A Landau-level droplet of 16 bosons at L = 33 with Coulomb repulsion: bounds from smaller clusters

16 bosons in the plane are restricted to one Landau level, with orbitals of angular momentum 0, 1, 2, … and total angular momentum L = 33, which leaves 9,228 states. A pair of relative angular momentum m (even) has the energy V_m = (2m − 1)!!/(2m)!!, which is 1/r in the lowest level, scaled. Bound the least interaction energy E.

Bounds are rounded outwards (lower ones down, upper ones up), the certificate's constant down, and the first term of each S(x) up. Gaps come from the printed numbers.

The energy is Σ V_m n_m, where n_m ≥ 0 is the mean number of pairs with that m, so conditions on the n_m bound it from below. The m of the 120 pairs sum to 16/2 times the part of L that isn't in the centre of mass, so Σ m n_m ≤ 16·33/2 = 264, a mean m ≤ 11/5. The optimum, on the convex hull of V_m, is n₂ = 108 and n₄ = 12, with V₂ = 3/8 and V₄ = 35/128, so E ≥ 108·(3/8) + 12·(35/128) → 43.78.

The guiding-centre structure factor at wave number √x is a mean square. Averaged over directions, that says S(x) = 8 exp(x/2) + Σ n_m L_m(x) ≥ 0, with Laguerre's L_m. With the first term rounded up, that optimum has S(1.5) ≈ 16.94 + 108·(−0.875) + 12·(−0.289) ≈ −81.0. Imposing it at 19 points up to x = 5 gives 61.46, at n₀ ≈ 32.04, n₂ ≈ 60.98, n₄ ≈ 9.94 and n₆ ≈ 17.05 (rounded afterwards). The rounded certificate is V_m ≥ 0.7648 − 0.101 m + 0.0795 L_m(1.2) + 0.154 L_m(1.5) for m = 0, 2, …, 32, so E ≥ 120·0.7648 − 0.101·264 − 0.0795·14.58 − 0.154·16.94 ≥ 61.34. The unrounded certificate, which isn't printed, proves the stronger 61.46.

Clusters give another bound. Let e_k(M) be the least energy of k particles with angular momentum M. Any k of the 16 have the same energy per pair as the whole, and a mean internal M ≤ 33(k − 1)/15, so the lower convex hull of e_k over all M ≤ 33 bounds that energy. Only M near the mean are listed, but the hull also takes in the others, bounded by diagonalization or by the hull for k − 1.
k = 3, mean M ≤ 22/5: for M = 0 to 9, e₃ ≥ 3, 3, 2.0625, 1.5937, 1.5937, 1.5395, 0.9897, 0.9897, 0.9259, 0.8102. The one internal state at M = 3 has (3 V₀ + 9 V₂)/4. The hull rests on M = 3 and 6, so E ≥ (120/3)·[(8/15)·1.5937 + (7/15)·0.9897] ≥ 52.47.
k = 4, mean M ≤ 33/5: for M = 2 to 11, e₄ ≥ 4.7499, 4.1249, 3.4999, 3.4999, 2.9901, 2.8753, 2.4446, 2.4446, 2.3707, 2.3125. The hull rests on M = 4 and 8, so E ≥ (120/6)·[(7/20)·3.4999 + (13/20)·2.4446] ≥ 56.27.
k = 5, mean M ≤ 44/5: for M = 4 to 13, e₅ ≥ 6.8749, 6.0937, 6.0172, 5.738, 5.028, 4.8664, 4.5121, 4.5121, 4.048, 4.0299. The hull rests on M = 8 and 10, so E ≥ (120/10)·[(3/5)·5.028 + (2/5)·4.5121] ≥ 57.85.
k = 6, mean M ≤ 11: for M = 6 to 16, e₆ ≥ 9.3749, 9.3749, 8.6885, 8.2104, 7.7166, 7.596, 7.0676, 7.0676, 6.632, 6.2516, 6.1645. The hull rests on M = 10 and 12, so E ≥ (120/15)·[(1/2)·7.7166 + (1/2)·7.0676] ≥ 59.13.
k = 7, mean M ≤ 66/5: for M = 9 to 18, e₇ ≥ 12.7041, 11.9225, 11.4976, 10.9796, 10.8929, 10.2357, 9.9086, 9.8087, 9.428, 8.977. The hull rests on M = 12 and 14, so E ≥ (120/21)·[(2/5)·10.9796 + (3/5)·10.2357] ≥ 60.19.

From above, the best single configuration, in the orbitals 0⁵ 3¹¹ (exponents are occupations), has n₀, n₂, …, n₁₄ ≈ 40.94, 51.56, 10.31, 17.19, 0, 0, 0, 0 and, from all its unrounded n_m, E ≤ 66.98. Diagonalization gives 35.46, 56.38, 11.04, 15.05, 2.00, 0.07, 0.01, 0.0002 and E ≤ 63.42.
bound | largest matrix | E ≥ | gap/63.42 | time
pairs | 1 | 43.78 | 31% | –
pairs and S(x) | 1 | 61.46 | 3.1% | 6 ms
k = 3 | 12 | 52.47 | 17% | 10 ms
k = 4 | 27 | 56.27 | 11% | 10 ms
k = 5 | 101 | 57.85 | 8.8% | 20 ms
k = 6 | 163 | 59.13 | 6.8% | 20 ms
k = 7 | 860 | 60.19 | 5.1% | 0.5 s

For L = 30 to 35, the best of these methods, rerun at each L, put E in [63.89, 65.66], [63.08, 65.20], [62.27, 64.21], [61.46, 63.42], [60.65, 62.69], [59.84, 61.88].